Classical spins with Kitaev and compass terms on the fcc lattice, with J₁, K₁, J₂ and K₂

The infinite fcc lattice consists of the integer points (x, y, z) with x + y + z even, with metric R² = x² + y² + z². Each site has a classical unit vector S in three dimensions, and each pair of class 1 has the energy J₁ S·S′ + K₁ S_γS′_γ and each pair of class 2 has the energy J₂ S·S′ + K₂(n·S)(n·S′). For the separation (x, y, z) from S to S′, n is the shortest integer vector along it, and γ is the axis on which n vanishes.

class | R² | example | pairs per site
1 | 2 | (0,0,0) to (1,1,0) | 6
2 | 4 | (0,0,0) to (2,0,0) | 3

Bound the ground-state energy per site, E₀, for (J₁, K₁, J₂, K₂) = (−3, 5, 1, −2), (1, 6, 1, 1), (6, 5, 3, −3) and (−2, −1, 3, −3).

Decimal bounds are rounded outwards (lower ones down, upper ones up). Gaps come from the printed bounds.

The Luttinger–Tisza method relaxes |S| = 1 on every site to ⟨|S|²⟩ = 1 on average. The energy is then a quadratic form in Fourier modes, so E₀ ≥ min λ(k), where λ is the lowest eigenvalue of Λ = ½ Σ M e^(ik·r), summed over the separations r, with M the matrix of a bond S·MS′. Here k·r = ux + vy + wz. The nonzero upper entries are
Λ(x,x) = 2J₁(cos u cos v + cos u cos w + cos v cos w) + 2K₁ cos v cos w + J₂(cos 2u + cos 2v + cos 2w) + K₂ cos 2u
Λ(y,y) = 2J₁(cos u cos v + cos u cos w + cos v cos w) + 2K₁ cos u cos w + J₂(cos 2u + cos 2v + cos 2w) + K₂ cos 2v
Λ(z,z) = 2J₁(cos u cos v + cos u cos w + cos v cos w) + 2K₁ cos u cos v + J₂(cos 2u + cos 2v + cos 2w) + K₂ cos 2w

Symmetric points of the zone, with some exact eigenvalues, are:
k₁ = (0°, 0°, 0°): 6J₁ + 2K₁ + 3J₂ + K₂ (×3)
k₂ = (180°, 0°, 0°): 3J₂ + K₂ − 2J₁ − 2K₁ (×2), 2K₁ + 3J₂ + K₂ − 2J₁
k₃ = (180°, 90°, 0°): J₂ − 2J₁ − 2K₁ − K₂, J₂ + K₂ − 2J₁ (×2)
k₄ = (90°, 90°, 90°): −3J₂ − K₂ (×3)

For (−3, 5, 1, −2), the largest singular value of M is 3 in class 1 and 1 in class 2, so term by term E₀ ≥ −6·3 − 3·1 = −21.
In floating point, λ = −7, −3, −1, −1 at the symmetric points. The least found is −15/2, at k = (60°, 0°, 0°). A grid of N steps along each reciprocal period misses at most B(2π/N)²/8, where B sums bounds on Λ's second derivatives in those phases. With B = 33, the grids N = 8, 64, 1024 (refined only where needed, in interval arithmetic) have the least λ = −7.4853, −7.4997, −15/2, and so prove E₀ ≥ −10.1, −7.540, −7.5002, in 9 s.
Coplanar spins at azimuth k·r on the site at r, with k = (60°, 0°, 0°), all at polar angle 90° (as whenever none is given), turning right-handedly about (1,0,0) and averaged over a common phase, have energies per site, coupling by coupling, of (−12, 5, 3/2, −2) and E = −15/2. So −7.5002 ≤ E₀ ≤ −15/2. Relative to the size of the upper bound, the gaps were 180% (terms) and 0.0027% (Luttinger–Tisza, all from the grid and rounding).

For (1, 6, 1, 1), the largest singular value of M is 7 in class 1 and 2 in class 2, so term by term E₀ ≥ −6·7 − 3·2 = −48.
Here λ = 22, −10, −14, −4 at the symmetric points. The least found is −14, at k₃. With B = 39, the grids N = 8, 64, 8192 each have the least λ = −14, and so prove E₀ ≥ −17.1, −14.047, −14.0001, in 0.4 s.
Collinear spins with periods (2,0,0), (0,2,0), (1,1,2), pointing along [0,0,−1] at (0,0,0), (1,0,1); [0,0,1] at (1,1,0), (0,1,1), have energies (−2, −12, 1, −1) and E = −14. So −14.0001 ≤ E₀ ≤ −14. The gaps were 243% (terms) and 0.00071% (Luttinger–Tisza, all from the grid and rounding).

For (6, 5, 3, −3), the largest singular value of M is 11 in class 1 and 3 in class 2, so term by term E₀ ≥ −6·11 − 3·3 = −75.
Here λ = 52, −16, −16, −6 at the symmetric points. The least found is −97/6, at k = (180°, 33.6°, 0°). With B = 87, the grids N = 8, 64, 8192 have the least λ = −16.0711, −16.1666, −16.16667, and so prove E₀ ≥ −22.8, −16.28, −16.1667, in 3 s. The eigenvector there is linearly polarized.
Coplanar spins, optimized in the 8-site cell with periods (2,0,0), (0,2,0), (1,1,4) (directions not listed), have energies (−12, −7.07107, 6, −3) and E ≤ −16.0710. Coplanar spins with k = (180°, 33.6°, 0°), turning right-handedly about (1,0,0) and averaged over a common phase, have energies (−12, −9.16461, 7.16255, −2.08127) and E ≤ −16.0833. So −16.1667 ≤ E₀ ≤ −16.0833. The gaps were 366% (terms) and 0.52% (Luttinger–Tisza).

For (−2, −1, 3, −3), the largest singular value of M is 3 in class 1 and 3 in class 2, so term by term E₀ ≥ −6·3 − 3·3 = −27.
Here λ = −8, 8, 4, −6 at the symmetric points. The least found is −26/3, at k = (48.2°, 48.2°, 0°). With B = 39, the grids N = 8, 64, 8192 have the least λ = −8.6569, −8.6604, −8.66667, and so prove E₀ ≥ −11.7, −8.708, −8.6667, in 1 s. The eigenvector there is linearly polarized.
Coplanar spins, optimized in the 8-site cell with periods (1,0,1), (0,2,0), (4,0,−4) (directions not listed), have energies (−10.7961, −1.7314, 7.3883, −2.9506) and E ≤ −8.0898. Coplanar spins with k = (0°, 33.6°, 0°), turning right-handedly about (0,1,0) and averaged over a common phase, have energies (−10.66337, −1.66584, 7.16255, −3) and E ≤ −8.1666. So −8.6667 ≤ E₀ ≤ −8.1666. The gaps were 231% (terms) and 6.1% (Luttinger–Tisza).